Testing the largest local energy for a quadratic-plus-sextic potential in three dimensions

(a) A particle in three dimensions has H = −∇² + V with V = r⁶ + r²/4 (ħ²/2m = 1). E₀ is its lowest energy. The ground state has no node, so work among radial states. Here ∇²ψ = ψ″ + 2ψ′/r, with weight r². Let φ > 0 have −φ′/φ = W, where W = 3r³/2 − r/2. Prove or refute the claim E₀ ≤ sup Hφ/φ.
(b) As in (a), with V = r⁶ + 2r² and W = 4r³ − r.
(c) As in (a), with V = r⁶ + 9r² and W = 4r³ − r.

Bounds are rounded outwards (lower ones down, upper ones up). Gaps and percentages come from the rounded numbers as printed.

(a) The local energy is U = Hφ/φ = V + div W − W², where div W = W′ + 2W/r. Here
  div W = 15r²/2 − 3/2 and W² = 9r⁶/4 − 3r⁴/2 + r²/4
  U = −5r⁶/4 + 3r⁴/2 + 15r²/2 − 3/2
  77/8 − U = 5r⁶/4 − 3r⁴/2 − 15r²/2 + 89/8 = (5/4)r²(r² − 9/5)² + 3(r² − 77/40)² + 13/1600 ≥ 0
so sup U ≤ 77/8 < 9.63. As φ = e^(r²/4 − 3r⁴/8) decays, its energy is an average of U, and the claim is true.

The other half of Barta's inequality, E₀ ≥ inf U, holds for any other W too, and needs no decay. With W = br³ + ar, U = (1 − b²)r⁶ − 2abr⁴ + (−a² + 5b + 1/4)r² + 3a, and inf U is largest near a = 1.45 and b = 0.561. For W = 9r³/16 + 23r/16,
  div W = 45r²/16 + 69/16 and W² = 81r⁶/256 + 207r⁴/128 + 529r²/256
  U = 175r⁶/256 − 207r⁴/128 + 255r²/256 + 69/16
  U − 69/16 = 175r⁶/256 − 207r⁴/128 + 255r²/256 = (175/256)r²(r² − 207/175)² + 111r²/2800 ≥ 0
so E₀ ≥ 69/16 > 4.31.

Upper bound. The state ψ = e^(−ar²/2) has ⟨rⁿ⁺²⟩/⟨rⁿ⟩ = (n + 3)/(2a), and kinetic energy 3a/2. So ⟨H⟩ = 3a/2 + 105/(8a³) + 3/(8a), which has a minimum near a = 2.29, and a = 5/2 gives E₀ ≤ 15/4 + 21/25 + 3/20 = 237/50 = 4.74.

So 4.31 ≤ E₀ ≤ 4.74, a gap of 9.5% of the zero-point energy. Numerically (uncertified) E₀ ≈ 4.517. On the same scale the lower bound misses it by 4.6%, and the upper bounds 9.63 and 4.74 by 113% and 4.9%.

(b) Here
  div W = 20r² − 3 and W² = 16r⁶ − 8r⁴ + r²
  U = −15r⁶ + 8r⁴ + 21r² − 3
  23/2 − U = 15r⁶ − 8r⁴ − 21r² + 29/2 = (r² − 7/8)²(15r² + 535/32) + (49/32)(r² − 59/56)² ≥ 0
so sup U ≤ 23/2 = 11.5. As φ = e^(r²/2 − r⁴) decays, its energy is an average of U, and the claim is true.

With W = br³ + ar, U = (1 − b²)r⁶ − 2abr⁴ + (−a² + 5b + 2)r² + 3a, and inf U is largest near a = 1.84 and b = 0.459. For W = r³/2 + 11r/6,
  div W = 5r²/2 + 11/2 and W² = r⁶/4 + 11r⁴/6 + 121r²/36
  U = 3r⁶/4 − 11r⁴/6 + 41r²/36 + 11/2
  U − 11/2 = 3r⁶/4 − 11r⁴/6 + 41r²/36 = (3/4)r²(r² − 11/9)² + r²/54 ≥ 0
so E₀ ≥ 11/2 = 5.5.

Upper bound. The state ψ = e^(−ar²/2) has ⟨rⁿ⁺²⟩/⟨rⁿ⟩ = (n + 3)/(2a), and kinetic energy 3a/2. So ⟨H⟩ = 3a/2 + 105/(8a³) + 3/a, which has a minimum near a = 2.49, and a = 5/2 gives E₀ ≤ 15/4 + 21/25 + 6/5 = 579/100 = 5.79.

So 5.500 ≤ E₀ ≤ 5.790, a gap of 5.1% of the zero-point energy. Numerically (uncertified) E₀ ≈ 5.6850. On the same scale the lower bound misses it by 3.3%, and the upper bounds 11.500 and 5.790 by 102% and 1.8%.

(c) Here
  div W = 20r² − 3 and W² = 16r⁶ − 8r⁴ + r²
  U = −15r⁶ + 8r⁴ + 28r² − 3
  145/8 − U = 15r⁶ − 8r⁴ − 28r² + 169/8 = (r² − 1)²(15r² + 20) + 2(r² − 3/4)² ≥ 0
so sup U ≤ 145/8 = 18.125. As φ = e^(r²/2 − r⁴) decays, its energy is an average of U, and the claim is true.

With W = br³ + ar, U = (1 − b²)r⁶ − 2abr⁴ + (−a² + 5b + 9)r² + 3a, and inf U is largest near a = 3.10 and b = 0.233. For W = r³/5 + 31r/10,
  div W = r² + 93/10 and W² = r⁶/25 + 31r⁴/25 + 961r²/100
  U = 24r⁶/25 − 31r⁴/25 + 39r²/100 + 93/10
  U − 8359/900 = 24r⁶/25 − 31r⁴/25 + 39r²/100 + 11/900 = (r² − 2/3)²(24r²/25 + 11/400) + r⁴/80 ≥ 0
so E₀ ≥ 8359/900 > 9.287.

Upper bound. The state ψ = e^(−ar²/2) has ⟨rⁿ⁺²⟩/⟨rⁿ⟩ = (n + 3)/(2a), and kinetic energy 3a/2. So ⟨H⟩ = 3a/2 + 105/(8a³) + 27/(2a), which has a minimum near a = 3.36, and a = 3 gives E₀ ≤ 9/2 + 35/72 + 9/2 = 683/72 < 9.487.

So 9.287 ≤ E₀ ≤ 9.487, a gap of 2.1% of the zero-point energy. Numerically (uncertified) E₀ ≈ 9.3870. On the same scale the lower bound misses it by 1.1%, and the upper bounds 18.125 and 9.487 by 93% and 1.1%.